Two protons and three neutrons in the 0g9/2 shell with J = 0 and J = 9 pairing: bounds on the lowest I = 5/2, T = 1/2 level

Two protons and three neutrons occupy one j = 9/2 orbit, a finite basis of 20 states, as in the simplest model of ⁸⁵Mo on a ⁸⁰Zr core. In MeV,
H = −n₀ − 0.5 n₉,
where n_J counts the pairs of angular momentum J = 0, …, 9 (isospin 1 for even J, 0 for odd). Bound E, the lowest of the 14 levels with total spin I = 5/2 and isospin T = 1/2.

Bounds are rounded outwards (lower ones down, upper ones up), and the certificate's collected terms down. Gaps and percentages come from the printed numbers.

⟨H⟩ depends only on the mean n_J ≥ 0, so minimizing it under any conditions that every state obeys bounds E from below. There are 5·4/2 = 10 pairs, so E ≥ 10·(−1) = −10. Written as a sum over pairs, T² fixes Y = n₀ + n₂ + n₄ + n₆ + n₈ at T(T + 1)/2 + 3·5·3/8 = 6. Likewise I² fixes X = 2 n₁ + 6 n₂ + 12 n₃ + 20 n₄ + 30 n₅ + 42 n₆ + 56 n₇ + 72 n₈ + 90 n₉ at I(I + 1) + 5·3·j(j + 1) = 35/4 + 1485/4 = 380. These sum rules give −7.73, at n₀ = 103/18, n₈ = 5/18 and n₉ = 4.

The square of the rank-k multipole operator (k = 2, …, 9) can't be negative. Recoupled into pairs, it is G_k = 5 + 2 Σ R_k(J) n_J ≥ 0, with R_k(J) = −10(−1)^J{9/2 9/2 J; 9/2 9/2 k} (a 6j symbol). The isovector one (k ≥ 1) is G′_k = 15 + 2 (Σ_(J even) − 3 Σ_(J odd)) R_k(J) n_J ≥ 0. The SO(5) quasi-spin Casimir gives n₀ = [(5 − v)(21 − v)/4 + t(t + 1) − 3/4]/10 at seniority v and reduced isospin t. State counting allows (v, t) = (3, 3/2), (3, 1/2) and (5, 1/2), with n₀ = 6/5, 9/10 and 0, so n₀ ≤ 6/5.

Of these 18 inequalities the minimum violates seven. Each step imposes the violated one that raises the bound most. Only the closest runners-up are named, and bounds come from the unrounded minima.
1. Imposing n₀ ≤ 6/5 gives E ≥ −3.15, at n₀ = 6/5, n₁ = 1/10, n₂ = 24/5 and n₉ = 39/10. In its place, G₉ (which was −6.4) would give −5.01, G₅ (which was −6.2) would give −5.39 and G₇ (which was −6.4) would give −5.62.
2. G′₁ = 15 − (198 n₀ − 570 n₁ + 174 n₂ − 450 n₃ + 118 n₄ − 234 n₅ + 30 n₆ + 78 n₇ − 90 n₈ + 486 n₉)/99 is −14.4 there. Imposing G′₁ ≥ 0 gives E ≥ −2.65, at n₀ = 6/5, n₁ ≈ 1.11, n₂ ≈ 3.45, n₈ ≈ 1.35 and n₉ ≈ 2.89. In its place, G₉ (which was −2.5) would give −2.98.
3. G₃ = 5 − (6006 n₀ + 4550 n₁ + 2093 n₂ − 555 n₃ − 2429 n₄ − 2709 n₅ − 1120 n₆ + 1568 n₇ + 2940 n₈ − 1764 n₉)/3003 is −1.1 there. Imposing G₃ ≥ 0 gains nothing, but moves the minimum to n₀ = 6/5, n₁ ≈ 1.113, n₂ ≈ 2.887, n₄ ≈ 0.7133, n₈ ≈ 1.199 and n₉ ≈ 2.887.
Now all 18 hold. For a certificate, subtract the conditions with rounded multipliers, collect terms, and give all 10 pairs the lowest coefficient:
H ≥ H − (6/5 − n₀) − 0.0352 G′₁ − 0.27 (Y − 6) + 0.00142 (X − 380)
≥ −0.6476 − 0.1996 n₀ − 0.1999 n₁ − 0.1997 n₂ − 0.1430 n₃ − 0.1997 n₄ − 0.0406 n₅ − 0.1997 n₆ + 0.1072 n₇ − 0.1998 n₈ − 0.1994 n₉
≥ −0.6476 − 10·0.1999 ≥ −2.65.
Leaving out one group at a time, the linear program falls to −3.96 without seniority and to −2.98 without the G′_k, and can spare the even-rank G_k or the odd-rank G_k.

Trial states in this sector bound E from above. One of greatest G₂, with n_J ≈ 0.41, 0.51, 2.35, 0.74, 1.46, 0.24, 0.31, 0.74, 1.47, 1.77, gives E ≤ −1.29. The best I = 5/2, T = 1/2 vector in 330 determinants (50 ms), with n_J ≈ 1.13, 0.45, 1.37, 0.43, 0.94, 0.54, 2.10, 0.68, 0.47, 1.90, gives E ≤ −2.07. The best vector's excess of 0.58 MeV over −2.65 comes from the certificate's terms (multiplier times value in the unrounded state), led by 0.3071·0.677 for n₇ (36%), 0.0352·4.95 for G′₁ (30%), 0.1593·0.540 for n₅ (15%), 1·0.0726 for (6/5 − n₀) (13%) and 0.0569·0.428 for n₃ (4%). The other 2% is rounding and smaller terms.

For O of the form a†a†a† (T1) or a†a†a (T2), the three-body terms of O†O + OO† ≥ 0 cancel, which leaves 49 matrix conditions on the n_J, of size ≤ 10. Step 3 violates ten, above all T2 at rank 11/2 and isospin 1/2. That one implies −23 n₀ + 88 n₁ − 20 n₂ + 145 n₃ + 5 n₄ + 75 n₅ + 17 n₆ + 35 n₇ + 30 n₈ − 39 n₉ ≥ 0, where step 3 has −60, and this cut alone gives −2.64. With all 49, a minimum (uncertified) has n_J ≈ 1.20, 0.81, 2.55, 0.53, 0.86, 0.00, 0.00, 0.00, 1.39, 2.66.
conditions | E ≥ | gap | time
sum rules | −7.73 | 453% | <1 ms
linear program | −2.65 | 46% | 1 ms
+ T1 | −2.65 | 46% | 30 ms
+ T2 | −2.54 | 38% | 60 ms
Gaps to the upper bound are shares of the 1.25 MeV of binding below −0.82, the mean energy of all T = 1/2 states. So −2.54 ≤ E ≤ −2.07 MeV, with the lower bound from the T2 row, whose own certificate isn't printed.

Adding ⟨H⟩ ≤ −2.07 and extremizing each n_J encloses its mean in the true lowest state.
J | linear program | + T1, T2
0 | 0.62 to 1.20 | 0.73 to 1.20
1 | 0.00 to 2.16 | 0.00 to 1.59
2 | 0.00 to 4.06 | 0.00 to 3.30
3 | 0.00 to 2.26 | 0.00 to 2.26
4 | 0.00 to 5.18 | 0.00 to 4.54
5 | 0.00 to 2.26 | 0.00 to 1.91
6 | 0.00 to 4.81 | 0.00 to 4.16
7 | 0.00 to 1.87 | 0.00 to 1.59
8 | 0.00 to 2.54 | 0.00 to 2.36
9 | 1.74 to 2.89 | 1.74 to 2.67
An average state of this isospin has n₀ = 2/15, so the lowest one has at least 5.4 times as many J = 0 pairs.